Ground state of 11 particles with the Yukawa repulsion exp(−r)/r on a ring torus

11 identical classical particles lie on the torus (ρ − 3)² + z² = 1 (ρ is the distance from the z axis). Each of the 55 pairs adds v = exp(−r)/r, with r the straight-line distance. Enclose the lowest energy E₀ over all configurations.

Bounds are rounded outwards (lower ones down, upper ones up). Gaps come from the printed bounds.

The tangent in r² at r = 5.93 gives v ≥ 0.0020017 − 4.4175×10⁻⁵r² (rounded outwards). All points lie in a ball of squared radius 16, so Σ_pairs r² ≤ 1936, and E₀ ≥ 0.024. A regular 11-gon at ρ = 4 has the distances 2.254, 4.325, 6.046, 7.277, 7.919. Unrounded, they give v = 0.04658, 0.003059, 0.0003916, 9.499×10⁻⁵, 4.596×10⁻⁵, so E₀ ≤ 0.552.

The best of 600 numerical descents (point group Cs), with its particles grouped by place on the meridian, and with distances and energies from the unrounded positions:
particles | ρ | z | azimuths φ (°) | nearest r | Σv within
6 | 3.44 to 3.82 | 0.57 to 0.9 | 0 64 130 192 233 294 | 2.53 to 2.62 | 0.061
5 | 3.18 to 3.52 | −0.98 to −0.85 | 32 97 160 264 328 | 2.53 to 2.62 | 0.032
Pairs between rows add 0.301. The total, verified and rounded up, gives E₀ ≤ 0.394.

Let K(x, x′) = Σ_m K_m(s, s′) cos m(φ − φ′), s being the place on the meridian. If each K_m is a positive semidefinite form in a few functions of s, then Σ_ij K, with i = j included, is a sum of squares. Subtracting it and sharing the one-body terms among the pairs gives E₀ ≥ 55 min [v − 2K(x, x′) + W(x) + W(x′)] with W = −K(x, x)/10. With functions adapted to the trial configuration above, a semidefinite program picks K at sampled positions, and the minimum is then bounded rigorously on small cells that cover all positions. Its dual, the relaxed optimum, is a pair distribution that no configuration need have. The table gives its (uncertified) particle count and mean z in zones cut midway between the rows above, omitting zones with under 0.01 and merging neighbours whose means nearly coincide. Gaps are relative to 11a|v′(a)| = 1.18, with a = 2.56 the median nearest distance.
functions for m = 0, 1, … | relaxed optimum | lower bound | gap | seconds
3 1 1 | 11 at 0.01 | 0.096 | 25% | 5.5
4 3 1 1 | 11 at −0.01 | 0.205 | 16% | 5.3
6 3 3 3 2 1 | 6.13 at 0.49, 4.87 at −0.61 | 0.356 | 3.2% | 6.3
6 5 5 5 3 3 2 2 1 | 5.51 at 0.88, 5.49 at −0.89 | 0.381 | 1.1% | 7.2
8 7 7 7 7 5 5 4 3 2 2 1 | 5.5 at 0.89, 5.5 at −0.89 | 0.382 | 1.0% | 7.9

A harmonic costs nothing on a thin ring where its own sum vanishes. On the trial's largest row, the unrounded angles give Σ_ij cos m(φ − φ′) = 0.21, 0.21, 0.14, 0.55, 7.5, 19.18, 3.35, 2.21, 0.55, 0.4, 29.14 for m = 1 to 11. Of the best kernel's gap of 0.012 (with shares from unrounded values), 42% is the trial's Σ_ij K, led by m = 2 (11%), m = 1 (9%), m = 3 (7%) and m = 4 (6%). Passing from sampled positions to whole cells loses 2%, and the rest is pairs above the minimum.

In all, 0.382 ≤ E₀ ≤ 0.394, a gap of 1.0% against the tangent's 31%.